The one-dimensional soft-Coulomb model of [Li–H–H]⁺

Four electrons on a continuous line repel by w(r) = 1/√(r² + 2.25), in atomic units. Fixed nuclei of charges 3, 1 and 1 at x = −1.75, −0.25 and 1.75 attract each with v(x) = −3/√((x + 1.75)² + 2.25) − 1/√((x + 0.25)² + 2.25) − 1/√((x − 1.75)² + 2.25). E is the lowest singlet. Nuclear repulsion is not included.

Bounds, including those on v, orbital energies and Onsager's cost, are rounded outwards (lower ones down, upper ones up). Gaps and the percentage recovered come from the printed numbers.

Cutting the line at ±12 with Neumann conditions can only lower E, and v ≥ −0.447 outside. With one, two, three or four electrons out there, their repulsion dropped and the rest bounded as below, the energy is at least −5.404 − 0.447 = −5.851, −4.316 − 2 × 0.447 = −5.210, −2.425 − 3 × 0.447 = −3.766 or −4 × 0.447 = −1.788. So a lower bound for |x| < 12 holds on the whole line, up to −5.851.

At the nuclei, v(−1.75) = −2 − 1/√4.5 − 1/√14.5 = −2.734, v(−0.25) = −3/√4.5 − 2/3 − 1/√6.25 = −2.481 and v(1.75) = −3/√14.5 − 1/√6.25 − 2/3 = −1.855. Inside the cuts, orbitals 1 to 4 have energies of at least −2.425, −1.876, −1.466, −1.131. Dropping w gives E ≥ −2 × 2.425 − 2 × 1.876 = −8.602.

Onsager: w is positive definite, so the four electrons with countercharges 1.8, 0.9 and 0.8 at −1.75, −0.25 and 1.75 have energy ≥ 0, self-terms included. In place of their repulsion, v becomes −1.2/√((x + 1.75)² + 2.25) − 0.1/√((x + 0.25)² + 2.25) − 0.2/√((x − 1.75)² + 2.25), at a cost of ½(4 + 1.8² + 0.9² + 0.8²)w(0) + 1.62w(1.5) + 0.72w(2) + 1.44w(3.5) ≤ 4.327. The new levels inside the cuts give E ≥ −2 × 0.692 − 2 × 0.407 − 4.327 = −6.525, recovering 83% of w's effect (about 2.51).

A preliminary trial state gives E ≤ −6.09. Bazley's inequality w ≥ P[P(w + c)⁻¹P]⁻¹P − c holds for any projection P and shift c > 0. If P keeps the orbital products with energy under the cutoff −6.09 + 6c, all others stay at or above −6.09, and a finite matrix gives the bound. Projected singly, the pairs in the orbitals (1,1,2,2), even or odd under exchange, would trade means for harmonic means:
pair | number | ⟨w⟩ | 1/⟨1/(w + 0.02)⟩ − 0.02
(1,1) even | 1 | 0.545 | 0.518
(1,2) odd | 3 | 0.450 − 0.062 ≈ 0.388 | 0.360
(1,2) even | 1 | 0.450 + 0.062 ≈ 0.512 | 0.474
(2,2) even | 1 | 0.438 | 0.374
First order is about −8.602 + 0.545 + 3 × 0.388 + 0.512 + 0.438 ≈ −5.943. The cutoff −5.97 keeps 86 singlets and gives −6.096. The best trial state's main configurations in the first eight orbitals have these uncertified weights.
orbitals | energy | in that matrix's lowest state | in the best trial state
(1,1,2,2) | −2 × 2.425 − 2 × 1.876 = −8.602 | 0.7720 | 0.7690
(1,1,2,4) | −2 × 2.425 − 1.876 − 1.131 = −7.857 | 0.1272 | 0.1285
(1,1,2,3) | −2 × 2.425 − 1.876 − 1.466 = −8.192 | 0.0408 | 0.0411
(1,2,2,3) | −2.425 − 2 × 1.876 − 1.466 = −7.643 | 0.0404 | 0.0409
(1,1,3,3) | −2 × 2.425 − 2 × 1.466 = −7.782 | 0.0124 | 0.0124
(1,1,4,4) | −2 × 2.425 − 2 × 1.131 = −7.112 | 0.0014 | 0.0014
(1,2,3,3) | −2.425 − 1.876 − 2 × 1.466 = −7.233 | 0.0013 | 0.0014
all others | – | 0.0045 | 0.0053

Rayleigh–Ritz with walls at ±12 gives upper bounds, and gaps are relative to w's effect, 2.51.
c | cutoff | Neumann states | lower | upper | gap | time
0.02 | −5.97 | 86 | −6.0959 | −6.0902 | 0.23% | 0.10 s
0.15 | −5.19 | 228 | −6.0927 | −6.0908 | 0.076% | 0.18 s
0.3 | −4.29 | 605 | −6.09157 | −6.09096 | 0.024% | 0.41 s
With fewer states, Neumann cuts at ±3 give −6.374 inside but only −8.666 outside, and walls there give −5.396. Neumann cuts at ±7 give −6.093 inside but only −6.211 outside, and walls there give −6.089. Altogether −6.09157 ≤ E ≤ −6.09096.

Moving the three nuclei gives:
spacings | nuclear repulsion | that plus E
0.5, 1 | 3w(0.5) + w(1) + 3w(1.5) = 3.8663 | [−2.80567, −2.80478]
1, 1.5 | 3w(1) + w(1.5) + 3w(2.5) = 3.1645 | [−3.23498, −3.23427]
1.5, 2 | 3w(1.5) + w(2) + 3w(3.5) = 2.602052 | [−3.48952, −3.48890]
2, 2.5 | 3w(2) + w(2.5) + 3w(4.5) = 2.1755 | [−3.6196, −3.6184]
3, 3.5 | 3w(3) + w(3.5) + 3w(6.5) = 1.6068 | [−3.69611, −3.69514]
The total falls at each step outwards.